How small can Au¹⁹⁺ be?

The gold ion Au¹⁹⁺ has 60 electrons and a fixed nucleus, with H = Σᵢ(−½∇ᵢ² − 79/rᵢ) + W (continuum, nonrelativistic, atomic units), where W sums 1/rᵢⱼ over 1770 pairs. What do bounds on energies prove about ⟨Σrᵢ⟩, ⟨Σrᵢ²⟩ and ⟨Σ1/rᵢ²⟩ in an exact ground state, of energy E?

Bounds are rounded outwards (lower ones down, upper ones up), as are the two percentages that pin ⟨Σ1/rᵢ²⟩. The gap and percentages come from the printed numbers.

The Hartree–Fock determinant [Kr] 4d¹⁰ 4f¹⁴ ¹S gives E ≤ −17734. So for an observable A and any number t, a lower bound L on H + tA gives, in the ground state, t⟨A⟩ ≥ L − E ≥ L + 17734. Smearing the 60 electrons to Gaussians of width s lowers their repulsion, and their difference from a screening charge (charges q shaped like exp(−r²/a²)) has a positive Coulomb energy. Dropping that square gives Onsager's inequality W ≥ Σᵢu(rᵢ) − D, with u(r) = maxₛ[Σq erf(r/√(a² + s²))/r − 1/(√(2π)s)] and D = ΣΣqq′/√(π(a² + a′²)). That leaves independent electrons, whose lowest levels we add up. At t = 0, (q, a) = (1.8, 0.019), (6.1, 0.054), (16.1, 0.14), (35.7, 0.38) gives D ≤ 6038.30 (the unrounded sum of self-energies near 68.0, 275, 739, 1338 and cross terms near 216, 231, 191, 739, 640, 1602). At a few radii, with one term for each Gaussian and the smeared electron's self-energy last, adding the terms as rounded:

r | best s | u(r) | screened charge 79 − ru
0.01 | 0.013 | 83 + 123 + 129 + 106 − 31 = 410 | 74.9
0.02 | 0.015 | 68 + 118 + 128 + 106 − 27 = 393 | 71.1
0.05 | 0.024 | 35.2 + 93.8 + 122.8 + 105.2 − 16.6 = 340.4 | 62.0
0.1 | 0.039 | 18.0 + 58.9 + 107.8 + 103.1 − 10.2 = 277.6 | 51.2
0.2 | 0.064 | 9.0 + 30.5 + 75.2 + 95.9 − 6.2 = 204.4 | 38.1
0.5 | 0.14 | 3.60 + 12.20 + 32.19 + 65.63 − 2.85 = 110.77 | 23.6
1 | 0.37 | 1.80 + 6.10 + 16.09 + 35.43 − 1.08 = 58.34 | 20.7

Lower bounds on the filled levels of −½∇² − 79/r + u are 1s² −2726.52, 2s² −473.34, 2p⁶ −457.25, 3s² −124.83, 3p⁶ −116.98, 3d¹⁰ −102.01, 4s² −39.91, 4p⁶ −36.42, 4d¹⁰ −29.89, 4f¹⁴ −20.97, so E ≥ −12005.68 − 6038.30 ≥ −18044. That gap, 310 or 1.7% of the upper bound's size, gets divided by t, so t can't be small, while a large t distorts the atom.

The virial theorem puts the kinetic energy at T ≤ 18044. Hardy's inequality gives ⟨Σ1/rᵢ²⟩ ≤ 8T ≤ 144352. Filling oscillator shells, 2 × 1.5 + 6 × 2.5 + 12 × 3.5 + 20 × 4.5 + 20 × 5.5 = 260, gives ⟨Σrᵢ²⟩ ≥ 260²/2T ≥ 1.87. Filling hydrogenic ones gives ⟨Σ1/rᵢ⟩ ≤ 2√((2/2 + 8/8 + 18/18 + 32/32)T) ≤ 538, so ⟨Σrᵢ⟩ ≥ 60²/538 ≥ 6.6. Adding tA to the one-electron potential, and refitting the screening, gives, around the best t:

A | t | L | ⟨A⟩
Σ1/rᵢ² | −0.015 | −18572 | ≤ 55867
Σ1/rᵢ² | −0.03 | −19181 | ≤ 48234
Σ1/rᵢ² | −0.07 | −21482 | ≤ 53543
Σ1/rᵢ² | 0.03 | −17167 | ≥ 18900
Σ1/rᵢ² | 0.07 | −16244 | ≥ 21285
Σ1/rᵢ² | 0.15 | −14886 | ≥ 18986
Σrᵢ | 100 | −16432 | ≥ 13.0
Σrᵢ | 200 | −15002 | ≥ 13.6
Σrᵢ | 500 | −11199 | ≥ 13.0
Σrᵢ² | 150 | −17164 | ≥ 3.80
Σrᵢ² | 300 | −16487 | ≥ 4.15
Σrᵢ² | 700 | −15018 | ≥ 3.88

With the term 300r², (q, a) = (1.6, 0.018), (4.6, 0.048), (12.4, 0.11), (41.6, 0.27) gives D ≤ 7307.80 and, per electron, the lower bounds 1s² −2688.48, 2s² −436.11, 2p⁶ −419.85, 3s² −86.35, 3p⁶ −78.80, 3d¹⁰ −64.48, 4s² 19.83, 4p⁶ 22.69, 4d¹⁰ 27.29, 4f¹⁴ 30.83, so H + tA ≥ −9178.26 − 7307.80 ≥ −16487. Hence ⟨Σrᵢ²⟩ ≥ (−16487 + 17734)/300 ≥ 4.15.

With the term 200r, (q, a) = (1.7, 0.018), (4.7, 0.049), (12.7, 0.11), (41, 0.27) gives D ≤ 7361.54 and, per electron, the lower bounds 1s² −2679.86, 2s² −419.84, 2p⁶ −405.16, 3s² −59.55, 3p⁶ −52.77, 3d¹⁰ −40.24, 4s² 48.88, 4p⁶ 51.71, 4d¹⁰ 56.44, 4f¹⁴ 61.13, so H + tA ≥ −7640.24 − 7361.54 ≥ −15002. Hence ⟨Σrᵢ⟩ ≥ (−15002 + 17734)/200 ≥ 13.6.

The term −0.03/r² lowers the effective l of s states to √(¼ − 0.06) − ½ = −0.064. Then (q, a) = (1.7, 0.017), (6.1, 0.051), (16.6, 0.14), (35.3, 0.38) gives D ≤ 6107.11 and, per electron, the lower bounds 1s² −3156.92, 2s² −517.63, 2p⁶ −468.47, 3s² −134.40, 3p⁶ −119.14, 3d¹⁰ −102.79, 4s² −42.38, 4p⁶ −36.98, 4d¹⁰ −30.09, 4f¹⁴ −21.00, so H + tA ≥ −13073.00 − 6107.11 ≥ −19181. Hence ⟨Σ1/rᵢ²⟩ ≤ (−19181 + 17734)/(−0.03) ≤ 48234.

For comparison, per electron in the determinant's (not canonical) orbitals:

subshell | ⟨1/r²⟩ | ⟨r⟩ | ⟨r²⟩
1s | 12338 | 0.0192 | 0.000491
2s | 1381 | 0.0806 | 0.00762
2p | 461 | 0.0681 | 0.00562
3s | 314 | 0.203 | 0.0470
3p | 105 | 0.194 | 0.0433
3d | 61.1 | 0.169 | 0.0333
4s | 79.7 | 0.445 | 0.222
4p | 26.4 | 0.449 | 0.228
4d | 14.4 | 0.454 | 0.236
4f | 8.23 | 0.461 | 0.250
sum over all 60 | 32650 | 18.4 | 8.41

So ⟨Σ1/rᵢ²⟩, of which 1s supplies 76%, is pinned between 65% and 148% of the determinant's value. The bound on ⟨Σrᵢ⟩ reaches 74% (from T alone, 36%), and that on ⟨Σrᵢ²⟩, of which 4f supplies 42%, reaches 49% (from T alone, 22%). Neither gets an upper bound, since for t < 0 the energy is unbounded below.